A correlation in the repulsive lattice gas on a three-dimensional net with coordination 4

The infinite net has sites A, B, C and D in each cell (x,y,z). The bonds are A–B, A–D, A–D(0,0,−1), A–D(−1,0,−1), B–C, B–C(−1,0,0), B–C(0,0,−1), C–D(0,1,0) and their translates, where a bare letter means cell 0. Each site holds n = 0 or 1 particles. The Boltzmann weight has a factor (2/5)^(nᵢnⱼ) for each bond and (3/2)^nᵢ for each site. Bound ⟨nᵢnⱼ⟩ on sites A and D(−1,0,−1), averaged over the lattice's symmetries, in any periodic Gibbs state.

Bounds are rounded outwards (lower ones down, upper ones up), and the gaps between them come from the printed numbers.

Averaging over lattice symmetries keeps a state Gibbs. In a Gibbs state any finite set of free sites has Boltzmann probabilities given its boundary (the Dobrushin–Lanford–Ruelle equations), but the boundary's distribution is unknown. So any quantity's average lies between its least and greatest conditional mean, and terms that average to zero by symmetry may be added to it first. The tables give these conditional means, with one boundary state for each distinct row of means, and in each ⟨X⟩ is the wanted average.

Let site 0 = A be free, with the boundary 1 = B, 2 = D, 3 = D(0,0,−1), 4 = D(−1,0,−1). Take X = n₀n₄, Y = n₀, V = n₄ and W = (n₁ + n₂ + n₃ + n₄)/4. By symmetry ⟨Y⟩ = ⟨V⟩ and ⟨Y⟩ = ⟨W⟩.
boundary | odds 0:1 | X | Y | V | W | X + (2/9)(Y − V) − (1/5)(Y − W) | X + (4/11)(Y − V) − (4/27)(Y − W)
0000 | 2:3 | 0 | 3/5 | 0 | 0 | 1/75 | 0.129
0001 | 5:3 | 3/8 | 3/8 | 1 | 1/4 | 0.211 | 0.129
0010 | 5:3 | 0 | 3/8 | 0 | 1/4 | 0.058 | 0.118
0011 | 25:6 | 6/31 | 6/31 | 1 | 1/2 | 0.076 | −0.054
0110 | 25:6 | 0 | 6/31 | 0 | 1/2 | 0.104 | 0.116
0111 | 125:12 | 12/137 | 12/137 | 1 | 3/4 | 0.017 | −0.146
1110 | 125:12 | 0 | 12/137 | 0 | 3/4 | 0.152 | 0.1300
1111 | 625:24 | 24/649 | 24/649 | 1 | 1 | 0.016 | −0.171
X + (2/9)(Y − V) − (1/5)(Y − W) is least at 0000, so ⟨X⟩ ≥ 1/75. X + (4/11)(Y − V) − (4/27)(Y − W) is greatest at 1110, so ⟨X⟩ ≤ 0.1300.

Let sites 0 = D(−1,0,−1) and 1 = A be free, with the boundary 2 = A(−1,0,−1), 3 = A(−1,0,0), 4 = C(−1,−1,−1), 5 = B, 6 = D, 7 = D(0,0,−1). Take X = n₀n₁, Y = (n₀ + n₁)/2 and V = (n₂ + n₃ + n₄ + n₅ + n₆ + n₇)/6. By symmetry ⟨Y⟩ = ⟨V⟩.
boundary | odds 00:01:10:11 | X | Y | V | X − (1/7)(Y − V) | X − (4/31)(Y − V)
000000 | 10:15:15:9 | 9/49 | 24/49 | 0 | 0.114 | 0.120
000001 | 50:30:75:18 | 18/173 | 141/346 | 1/6 | 0.070 | 0.073
000011 | 250:60:375:36 | 36/721 | 0.352 | 1/3 | 0.0473 | 0.048
000111 | 1250:120:1875:72 | 72/3317 | 69/214 | 1/2 | 0.04707 | 0.045
001001 | 125:75:75:18 | 18/293 | 93/293 | 1/3 | 0.064 | 0.063
001011 | 625:150:375:36 | 18/593 | 0.252 | 1/2 | 0.066 | 0.062
001111 | 3125:300:1875:72 | 18/1343 | 0.216 | 2/3 | 0.078 | 0.072
011011 | 3125:750:750:72 | 72/4697 | 0.175 | 2/3 | 0.086 | 0.079
011111 | 15625:1500:3750:144 | 0.007 | 0.132 | 5/6 | 0.107 | 0.097
111111 | 78125:7500:7500:288 | 0.0031 | 0.0834 | 1 | 0.134 | 0.1214
X − (1/7)(Y − V) is least at 000111, so ⟨X⟩ ≥ 0.0470. X − (4/31)(Y − V) is greatest at 111111, so ⟨X⟩ ≤ 0.1214.

Let sites 0 = A and 1 = B be free, with the boundary 2 = D, 3 = D(0,0,−1), 4 = D(−1,0,−1), 5 = C, 6 = C(−1,0,0), 7 = C(0,0,−1). Take X = (n₀n₄ + n₁n₆)/2, Y = (n₀ + n₁)/2, V = (n₄ + n₆)/2 and W = (n₂ + n₃ + n₄ + n₅ + n₆ + n₇)/6. By symmetry ⟨Y⟩ = ⟨V⟩ and ⟨Y⟩ = ⟨W⟩.
boundary | odds 00:01:10:11 | X | Y | V | W | X + (3/11)(Y − V) − (3/13)(Y − W) | X + (3/10)(Y − V) − (1/15)(Y − W)
000000 | 10:15:15:9 | 0 | 24/49 | 0 | 0 | 144/7007 | 0.114
000001 | 50:30:75:18 | 0 | 141/346 | 0 | 1/6 | 0.056 | 0.106
000010 | 50:30:75:18 | 24/173 | 141/346 | 1/2 | 1/6 | 0.058 | 0.095
000011 | 250:60:375:36 | 48/721 | 0.352 | 1/2 | 1/3 | 0.022 | 0.021
000101 | 250:60:375:36 | 0 | 0.352 | 0 | 1/3 | 0.092 | 0.104
000111 | 1250:120:1875:72 | 96/3317 | 69/214 | 1/2 | 1/2 | 0.021 | −0.012
001001 | 125:75:75:18 | 93/586 | 93/293 | 1/2 | 1/3 | 0.113 | 0.105
001010 | 125:75:75:18 | 93/293 | 93/293 | 1 | 1/3 | 0.135 | 0.114
001011 | 625:150:375:36 | 0.252 | 0.252 | 1 | 1/2 | 0.105 | 0.044
001101 | 625:150:375:36 | 0.17327 | 0.25169 | 1/2 | 1/2 | 0.163 | 0.11533
001111 | 3125:300:1875:72 | 0.216 | 0.216 | 1 | 2/3 | 0.106 | 0.011
010001 | 125:75:75:18 | 0 | 93/293 | 0 | 1/3 | 0.090 | 0.096
010011 | 625:150:375:36 | 93/1186 | 0.2517 | 1/2 | 1/2 | 0.068 | 0.020
010101 | 625:150:375:36 | 0 | 0.252 | 0 | 1/2 | 0.126 | 0.092
010111 | 3125:300:1875:72 | 93/2686 | 0.216 | 1/2 | 2/3 | 0.061 | −0.021
011011 | 3125:750:750:72 | 0.175 | 0.175 | 1 | 2/3 | 0.063 | −0.040
011101 | 3125:750:750:72 | 0.0875 | 0.1750 | 1/2 | 2/3 | 0.112 | 0.023
011111 | 15625:1500:3750:144 | 0.132 | 0.132 | 1 | 5/6 | 0.057 | −0.082
110101 | 3125:750:750:72 | 0 | 0.175 | 0 | 2/3 | 0.161 | 0.085
110111 | 15625:1500:3750:144 | 0.0391 | 0.1317 | 1/2 | 5/6 | 0.101 | −0.025
111111 | 78125:7500:7500:288 | 0.083 | 0.083 | 1 | 1 | 0.045 | −0.131
X + (3/11)(Y − V) − (3/13)(Y − W) is least at 000000, so ⟨X⟩ ≥ 144/7007. X + (3/10)(Y − V) − (1/15)(Y − W) is greatest at 001101, so ⟨X⟩ ≤ 0.1154.

Using every such identity gives a linear program for the boundary states' probabilities. Each row below adds one set of free sites, which replaces any that it contains. Gaps are relative to |⟨nᵢnⱼ⟩|, which is 0.0700 at the last row's midpoint.
region added | unknowns | ⟨nᵢnⱼ⟩ ≥ | ⟨nᵢnⱼ⟩ ≤ | gap | time
each single site | 16 | 0.014 | 0.130 | 166% | 0.02 s
D(−1,0,−1), A | 36 | 0.047 | 0.121 | 106% | 0.01 s
A, B | 72 | 0.052 | 0.101 | 70% | 0.04 s
D(0,0,−1), A | 108 | 0.053 | 0.091 | 54% | 0.08 s
D(0,0,−1), A, A(1,0,0) | 292 | 0.056 | 0.084 | 40% | 0.1 s
A, D, A(1,0,1) | 548 | 0.059 | 0.081 | 31% | 0.6 s
D(−1,0,−1), D(0,0,−1), A, A(1,0,0) | 820 | 0.060 | 0.080 | 29% | 0.8 s

In row 6, the range is [0.004, 0.179] from one region and its own symmetries alone, [0.051, 0.103] with identities between single sites and [0.059, 0.081] with those between pairs. With the weight (2/5)^(nᵢnⱼ) changed to w^(nᵢnⱼ), row 6 gives [0.012, 0.034] at w = 1/6, [0.025, 0.049] at w = 1/4, [0.128, 0.139] at w = 3/5 and [0.199, 0.203] at w = 3/4.